Which solvable potential comes closest to a spiked oscillator?

In the continuum in three dimensions, H = −∇² + V(r) (ħ = 1, mass ½), with V(r) = r² + 10/r^(3/2). With n radial nodes, bound the levels (n = 1, ℓ = 0), (n = 0, ℓ = 2), (n = 1, ℓ = 1) and (n = 2, ℓ = 0) by pointwise comparison with solvable potentials. Errors, in brackets, are relative to the kinetic energy.

Bounds are rounded outwards (lower ones down, upper ones up). Errors and the gap come from the printed numbers.

Let U be V plus the centrifugal term. If U − W ≥ c everywhere, min–max puts each level above c plus W's level, and U − W ≤ c puts it below. Each c is proved in interval arithmetic, for rounded parameters. Only some of the forms tried are listed. On each side the last is the best, leaving aside any that barely improves on a simpler one. Errors are measured from the middle of the node count's interval.

For n = 1, ℓ = 0, U = r² + 10/r^(3/2), and a validated node count gives 13.123 < E < 13.124, with a kinetic energy near 2.94.
- The Morse form, W = α²b²(e^(−2α(r − s)) − 2e^(−α(r − s))), has the level −α²(b − n − ½)² if b > n + ½, on the whole line, which only lowers it. With α = 0.4, s = 1.8 and b = 12.8: W = 26.2144[e^(−0.8(r − 1.8)) − 2e^(−0.4(r − 1.8))] and U − W ≥ 33.326, tightest at r ≈ 1.2 and 2.9. Adding −(0.4·11.3)² ≈ −20.430 gives E ≥ 12.89 (7.9%).
- The pseudoharmonic form, W = s(s − 1)/r² + b²r², has the level b(4n + 2s + 1). With s = 3.71 and b = 1: W = 10.0541/r² + r² and U − W ≤ 1.038, tightest at r ≈ 1.8. Adding 1·12.42 ≈ 12.420 gives E ≤ 13.46 (11%).
- The trigonometric Rosen–Morse form, W = s(s − 1)α²/sin²(αr) − bα cot(αr), has the level −b²/(2n + 2s)² + α²(n + s)² inside a wall at π/α. With α = 0.6, s = 4.17 and b = 9.47: W = 4.758804/sin²(0.6r) − 5.682 cot(0.6r) and U − W ≤ 4.582, tightest at r ≈ 1.2 and 3.0. Adding 3.102² − (9.47/10.34)² ≈ 8.784 gives E ≤ 13.37 (8.4%).
The gap is 16%. This is how far the two best curves lie from U:
r | 0.83 | 1.2 | 2.6 | 3.2 | 3.7
probability inside r | 2% | 13% | 52% | 86% | 98%
Morse, below | 0.911 | 0.007 | 0.068 | 0.056 | 0.555
trigonometric Rosen–Morse, above | 1.075 | 0.001 | 0.135 | 0.054 | 1.299

For n = 0, ℓ = 2, U = r² + 10/r^(3/2) + 6/r², and a validated node count gives 11.0121 < E < 11.0122, with a kinetic energy near 2.51.
- Oscillator, with s = 3 and b = 0.722: W = 6/r² + 0.521284r² and U − W ≥ 5.381, tightest at r ≈ 2.2. Adding 0.722·7 ≈ 5.054 gives E ≥ 10.43 (23%).
- Morse, with α = 0.43, s = 2.02 and b = 10.7: W = 21.169201[e^(−0.86(r − 2.02)) − 2e^(−0.43(r − 2.02))] and U − W ≥ 30.1705, tightest at r ≈ 2.6. Adding −(0.43·10.2)² ≈ −19.2370 gives E ≥ 10.933 (3.2%).
- Pseudoharmonic, with s = 4.61 and b = 1: W = 16.6421/r² + r² and U − W ≤ 0.8751, tightest at r ≈ 2.0. Adding 1·10.22 ≈ 10.2200 gives E ≤ 11.096 (3.3%).
- Trigonometric Rosen–Morse, with α = 0.57, s = 5.32 and b = 11.8: W = 7.46698176/sin²(0.57r) − 6.726 cot(0.57r) and U − W ≤ 3.1104, tightest at r ≈ 1.6 and 2.7. Adding 3.0324² − (11.8/10.64)² ≈ 7.9655 gives E ≤ 11.076 (2.5%).

For n = 1, ℓ = 1, U = r² + 10/r^(3/2) + 2/r², and a validated node count gives 13.771 < E < 13.772, with a kinetic energy near 3.56.
- Oscillator, with s = 2 and b = 0.799: W = 2/r² + 0.638401r² and U − W ≥ 4.771, tightest at r ≈ 2.4. Adding 0.799·9 ≈ 7.191 gives E ≥ 11.96 (51%).
- Morse, with α = 0.4, s = 1.89 and b = 12.9: W = 26.6256[e^(−0.8(r − 1.89)) − 2e^(−0.4(r − 1.89))] and U − W ≥ 34.349, tightest at r ≈ 1.3 and 3.0. Adding −(0.4·11.4)² ≈ −20.794 gives E ≥ 13.55 (6.2%).
- Pseudoharmonic, with s = 4.04 and b = 1: W = 12.2816/r² + r² and U − W ≤ 0.971, tightest at r ≈ 1.9. Adding 1·13.08 ≈ 13.080 gives E ≤ 14.06 (8.1%).
- Trigonometric Rosen–Morse, with α = 0.56, s = 4.76 and b = 12.4: W = 5.61268736/sin²(0.56r) − 6.944 cot(0.56r) and U − W ≤ 4.736, tightest at r ≈ 1.3 and 3.1. Adding 3.2256² − (12.4/11.52)² ≈ 9.246 gives E ≤ 13.99 (6.1%).

For n = 2, ℓ = 0, U = r² + 10/r^(3/2), and a validated node count gives 16.958 < E < 16.959, with a kinetic energy near 4.89.
- Oscillator, with s = 1 and b = 0.841: W = 0.707281r² and U − W ≥ 4.358, tightest at r ≈ 2.5. Adding 0.841·11 ≈ 9.251 gives E ≥ 13.60 (69%).
- Morse, with α = 0.38, s = 1.82 and b = 14.7: W = 31.203396[e^(−0.76(r − 1.82)) − 2e^(−0.38(r − 1.82))] and U − W ≥ 37.987, tightest at r ≈ 1.1 and 3.3. Adding −(0.38·12.2)² ≈ −21.492 gives E ≥ 16.49 (9.6%).
- Pseudoharmonic, with s = 3.71 and b = 1: W = 10.0541/r² + r² and U − W ≤ 1.038, tightest at r ≈ 1.8. Adding 1·16.42 ≈ 16.420 gives E ≤ 17.46 (10%).
- Trigonometric Rosen–Morse, with α = 0.54, s = 4.47 and b = 13.6: W = 4.52297844/sin²(0.54r) − 7.344 cot(0.54r) and U − W ≤ 6.339, tightest at r ≈ 1.2 and 3.6. Adding 3.4938² − (13.6/12.94)² ≈ 11.102 gives E ≤ 17.45 (10%).

By these comparisons, the step from (n = 0, ℓ = 2) up to (n = 1, ℓ = 0) is between 1.81 and 2.44, which proves their order.